# A lower bound from separate bonds, with squares for the couplings between them: one C–C π bond and one C–N σ bond of the singlet [C]=CN=O with its C1–C2–N–O dihedral at 30°

The singlet C₂HNO (SMILES [C]=CN=O, with its heavy atoms numbered from the left), turned about its C2–N bond so that the dihedral C1–C2–N–O is 30° (from 180°). Bond lengths in Å: C1–C2 1.31; C2–N 1.37. We keep 4 electrons in 4 atom-centred combinations of RHF/6-31G orbitals, and freeze the other 24. They are 1 = sp(C2→N), 2 = sp(N→C2), 3 = p(C1), 4 = p(C2). Only the Coulomb integrals (pp|qq) and the larger exchange integrals (pq|pq) are kept, and the mean field of the others is included in h.

H = Σ h_pq E_pq + ½ Σ (pq|rs) (E_pq E_rs − δ_qr E_ps), where E_pq = a†_p↑ a_q↑ + a†_p↓ a_q↓. It is defined by these rounded integrals, in units of 5 millihartree, with h_pq = h_qp and (pq|rs) = (qp|rs) = (rs|pq). Any others are zero.
h11 = −404, h22 = −406, h33 = −253, h44 = −360, h12 = −113, h13 = 2, h14 = −2, h23 = 1, h24 = −1, h34 = −33
(11|11) = 160, (11|22) = 110, (11|33) = 63, (11|44) = 121, (22|22) = 198, (22|33) = 48, (22|44) = 82, (33|33) = 122, (33|44) = 66, (44|44) = 120
(14|14) = 15

Proved bounds are rounded outwards, the gaps between them come from the printed numbers, and a number after “at most” is rounded up. Means, estimates and other approximate numbers below are rounded one at a time, so a list of them can miss its exact total in the last digit, and one that shows as zero may just be small. The bounds and gains that are used to compare choices come from unrounded coefficients, so a proof with rounded ones can differ from them. Choices that are combined are tuned again together, so their gains do not simply add.

The aim is to bound the lowest energy E of 4 electrons from below, while solving nothing larger than two orbitals. Write E12 for E_pq with p = 1 and q = 2, n1 = E11, T12 = E12 + E21, d1 = n1 (n1 − 1)/2 for double occupation, and |X|² = X†X.

An exchange integral K = (pq|pq) contributes −½ K n_p n_q − 2K S_p·S_q + K P_pq to H, where S_p is the spin in orbital p and P_pq = (E_pq² + E_qp²)/2 moves a pair. Between fragments, count its first term as part of the Coulomb repulsion.

## Choosing the fragments

Keep together pairs of orbitals that form bonds in the Hartree–Fock state, and give each fragment the number of electrons that it has there, rounded:
A: orbitals 1 and 2, joined by h12 = −113, with two electrons
B: orbitals 3 and 4, joined by h34 = −33, with two electrons
Solving each bond in the mean field of the rest gives occupations near m = (0.9, 1.1, 0.8, 1.2). The potential that these put on each orbital from the other fragments is (186.6, 136.8, 109.5, 192.35). Measure each fragment's excess of electrons Q, and each bond's dipole D, from them:
QA = n1 + n2 − 2, QB = n3 + n4 − 2
DA = (n1 − n2)/2 + 0.1, DB = (n3 − n4)/2 + 0.2

Then, with the mean field's double counting as the constant,
H = −318.42 + HA + HB + W + 2 T13 − 2 T14 + T23 − T24 − 30 S1·S4 + 15 P14
HA = −217.4 n1 − 269.2 n2 + 160 d1 + 198 d2 + 110 n1 n2 − 113 T12
HB = −143.5 n3 − 167.65 n4 + 122 d3 + 120 d4 + 66 n3 n4 − 33 T34
W = 76.625 QA QB − 42.25 QA DB + 23.25 QB DA − 16.5 DA DB

## A trial state

Each bond's lowest singlet comes from a 3 × 3 matrix. With the electrons created in the order of their orbitals, up before down, the fragments' states are close to
φA = 38|20⟩ + 50|↑↓⟩ − 50|↓↑⟩ + 49|02⟩, with ⟨HA⟩ ≈ −572.45 and ⟨DA²⟩ ≈ 0.42
φB = 26|20⟩ + 50|↑↓⟩ − 50|↓↑⟩ + 44|02⟩, with ⟨HB⟩ ≈ −291.13 and ⟨DB²⟩ ≈ 0.32
From the unrounded means, their product Φ has an energy of about −1182.00. Mixing in a little of what the couplings do to it, in amounts that are tuned numerically with the whole of H, gives
ψ = (1 + 0.04 DA DB) Φ
and summing exactly over its determinants shows that E ≤ −1182.09.

## A first bound

Each T lies between −2 and 2, so the hops between fragments contribute at least −12. Each P_pq − 2 S_p·S_q is at least −1, as its two parts act on different occupations, so the exchange contributes at least −15. W has only cross terms, and since 2xy ≥ −x² − y², it becomes a sum of squares once enough of each Q² and D² is added. What is added is subtracted from that fragment's Hamiltonian. The amounts are tuned numerically. A Q² costs nothing so long as the fragment still prefers its own number of electrons, but a D² costs its mean value, so the tuning keeps those small.

Completing squares exactly, with the last Q eliminated, confirms that
W + 117.8 QA² + 55.2 QB² + 11.3 DA² + 16.5 DB² ≥ 0.
Subtract from each fragment's Hamiltonian all the terms that were added for it to complete squares, and also μQ, with μ = −36, which changes nothing as the Q add up to zero. Its lowest levels with each number of electrons, rounded down, are then these.

| fragment | 0 | 1 | 2 | 3 | 4 |
| --- | --- | --- | --- | --- | --- |
| A | −543.32 | −515.73 | −577.29 | −528.79 | −574.52 |
| B | −293.46 | −285.71 | −296.73 | −272.13 | −265.76 |

Adding the lowest of each gives E ≥ −318.42 − 12 − 15 − 577.29 − 296.73 = −1219.44.

The lower bound is at most 37.35 below the upper bound. Evaluating each nonnegative part in ψ shows where that slack lies.

| part | slack |
| --- | --- |
| the bound on the hops | 12.00 |
| the bound on the exchange | 15.00 |
| the quadratic form | 9.84 |
| fragment A, above its lowest level | 0.11 |
| fragment B, above its lowest level | 0.39 |
| rounding of the total and of the rows above | 0.01 |

## What to improve

The couplings lower the energy from Φ to ψ by only about 0.09, as they act at second order, while this bound pays for them at first order. The cure is to use squares whose large part gives zero on Φ.

For the hops, it may help to use each bond's bonding and antibonding orbitals, which are nearly full and nearly empty unless the bond is stretched. Name them after the bond, with a star for antibonding. Before normalizing, simple ones are
A = (1, 1) and A* = (1, −1) on orbitals 1 and 2, with ⟨nA*⟩ ≈ 0.02 in φA
B = (3, 4) and B* = (4, −3) on orbitals 3 and 4, with ⟨nB*⟩ ≈ 0.07 in φB
Between the normalized orbitals, the hops are
−(3/√50) T(A, B) + (21/√50) T(A, B*) − (1/√50) T(A*, B) + (7/√50) T(A*, B*)

With the best coefficients, better squares would gain this much (computed, not proved).

| better squares for | gain |
| --- | --- |
| the hops as they stand | 9.53 |
| the hops in terms of bonding and antibonding orbitals | 11.19 |
| the exchange | 12.21 |
| the dipoles | 9.77 |

Combined with the exchange and the dipoles, the two ways of treating the hops would gain about 33.76 and 34.91 in all, when tuned together. Treat the hops in terms of bonding and antibonding orbitals, the exchange and the dipoles.

Besides rounding, two things can make a proof fall short: its tuning leaves safety margins, and it doesn't split a coupling between two fragments if either unrounded part would be under a fifth of it.

## Squares for the hops that Pauli's principle blocks

A hop τ T between two nearly full orbitals p and q can hardly act. Summing over spin, |α a_p† − τ a_q†|²/α = τ T_pq + α (2 − n_p) + (τ²/α)(2 − n_q), in which both new terms nearly vanish on Φ. Between two nearly empty orbitals, use |α a_p + τ a_q|²/α in the same way. With α tuned, and rounding up,
−(3/√50) T(A, B) + 0.73(2 − nA) + 0.25(2 − nB) ≥ 0
(7/√50) T(A*, B*) + 1.6 nA* + 0.62 nB* ≥ 0

## Squares for the charge transfer

Let [Q > 0] and [Q < 0] project on too many and too few electrons in the fragment of orbital p. Removing an electron from p either starts from Q > 0 or ends at Q < 0, so, summing over spin,
|α a_p [Q > 0] + τ a_q|²/α + |α′ a_p† [Q < 0] − τ a_q†|²/α′ = τ T_pq + α n_p [Q > 0] + (τ²/α) n_q + α′ (2 − n_p) [Q < 0] + (τ²/α′)(2 − n_q).
The terms with α and α′ act only on ionized fragments, whose levels have room to come down. A hop's coefficient can be split into a part τ for each of its ends, to use the room in both fragments. With tuned values, and rounding up,
(10/√50) T(A, B*) + 4.6 nA [QA > 0] + 0.44 nB* + 34(2 − nA) [QA < 0] + 0.06(2 − nB*) ≥ 0
(11/√50) T(A, B*) + 35 nB* [QB > 0] + 0.07 nA + 2.8(2 − nB*) [QB < 0] + 0.87(2 − nA) ≥ 0
−(1/√50) T(A*, B) + 0.43 nB [QB > 0] + 0.05 nA* + 2.9(2 − nB) [QB < 0] + 0.01(2 − nA*) ≥ 0

## Squares for the exchange

The spin S_p of one orbital in a bond turns the bond's singlet into its triplet. So does the anti-Hermitian spin current S_pq − S_qp, where S_pq = ½ a_p† σ a_q with σ the Pauli matrices. A combination Y of the two annihilates the singlet if, apart from its sign, the current's coefficient is the covalent amplitude divided by the sum of the ionic ones. Rounding that gives
Y1 = S1 − 0.57(S12 − S21)

For a spin S_r in another fragment, summing over components, |α Y_p + ½ τ S_r|²/α = τ S_p·S_r + α |Y_p|² + (τ²/4α) S_r², and α can grow until an excited level of p's fragment comes down to its ground state. With tuned values, and rounding up,
−30 S1·S4 + 165|Y1|² + 1.37 S4² ≥ 0

Removing a pair from orbital p, with b_p = a_p↓ a_p↑, either starts from Q > 0 in its fragment or ends at Q < −1. With brackets for the projectors on these, and e_p = 1 − n_p + d_p for an empty orbital, the squares |α b_p [Q > 0] + τ b_q|²/α + |α′ b_p† [Q < −1] + τ b_q†|²/α′ give, after rounding up,
15 P14 + 134 d1 [QA > 0] + 1.68 d4 + 168 e1 [QA < −1] + 1.34 e4 ≥ 0

## Squares for the dispersion

Give half of each product of two dipoles to each of its bonds. The terms of W with a dipole are then Σ D V, where the fields are
VA = 23.25 QB − 8.25 DB
VB = −42.25 QA − 8.25 DA
D doesn't vanish on a bond's state φ, but the anti-Hermitian current E_pq − E_qp excites φ in nearly the same way. So R = D + y (E_pq − E_qp) nearly annihilates it, when y minimizes the length of Rφ:
RA = DA − 0.43(E12 − E21), with ⟨|RA|²⟩ ≈ 0.000 in φA
RB = DB − 0.34(E34 − E43), with ⟨|RB|²⟩ ≈ 0.005 in φB
The current drops out of the cross term of the square w |R + V/2w|² = w |R|² + D V + V²/4w, because it commutes with V. That replaces D V by −V²/4w, a polarization energy, and subtracts w |R|² from the bond's Hamiltonian. So w can grow until that brings one of the bond's other levels down to φ. Tuning all the coefficients together gives w = 57 for A and w = 45.4 for B. What is left of W is its terms with two Q, which we call W′.

## The improved bound

Completing squares exactly, with the last Q eliminated, confirms that
W′ − VA²/228 − VB²/181.6 + 60.6 QA² + 46.2 QB² + 0.7 DA² + 0.5 DB² ≥ 0.
Subtract from each fragment's Hamiltonian all the terms that were added for it to complete squares, and also μQ, with μ = −44, which changes nothing as the Q add up to zero. Its lowest levels with each number of electrons, rounded down, are then these.

| fragment | 0 | 1 | 2 | 3 | 4 |
| --- | --- | --- | --- | --- | --- |
| A | −570.20 | −571.55 | −573.06 | −571.50 | −476.82 |
| B | −288.00 | −292.18 | −293.02 | −291.61 | −289.60 |

Adding the lowest of each gives E ≥ −318.42 − 573.06 − 293.02 = −1184.5.

The lower bound is at most 2.41 below the upper bound. Evaluating each nonnegative part in ψ shows where that slack lies.

| part | slack |
| --- | --- |
| the squares for T(A, B) | 0.03 |
| the squares for T(A, B*) | 0.30 |
| the squares for T(A*, B) | 0.02 |
| the squares for T(A*, B*) | 0.07 |
| the squares for S1·S4 | 0.68 |
| the squares for P14 | 0.55 |
| the square with RA | 0.05 |
| the square with RB | 0.32 |
| the quadratic form | 0.20 |
| fragment A, above its lowest level | 0.11 |
| fragment B, above its lowest level | 0.07 |
| rounding of the total and of the rows above | 0.01 |

## Result

So −1184.50 ≤ E ≤ −1182.09 is proved for this Hamiltonian. The window is 2.41 wide (about 12 millihartree). Diagonalizing in floating point gives E ≈ −1182.49, which isn't part of the proof.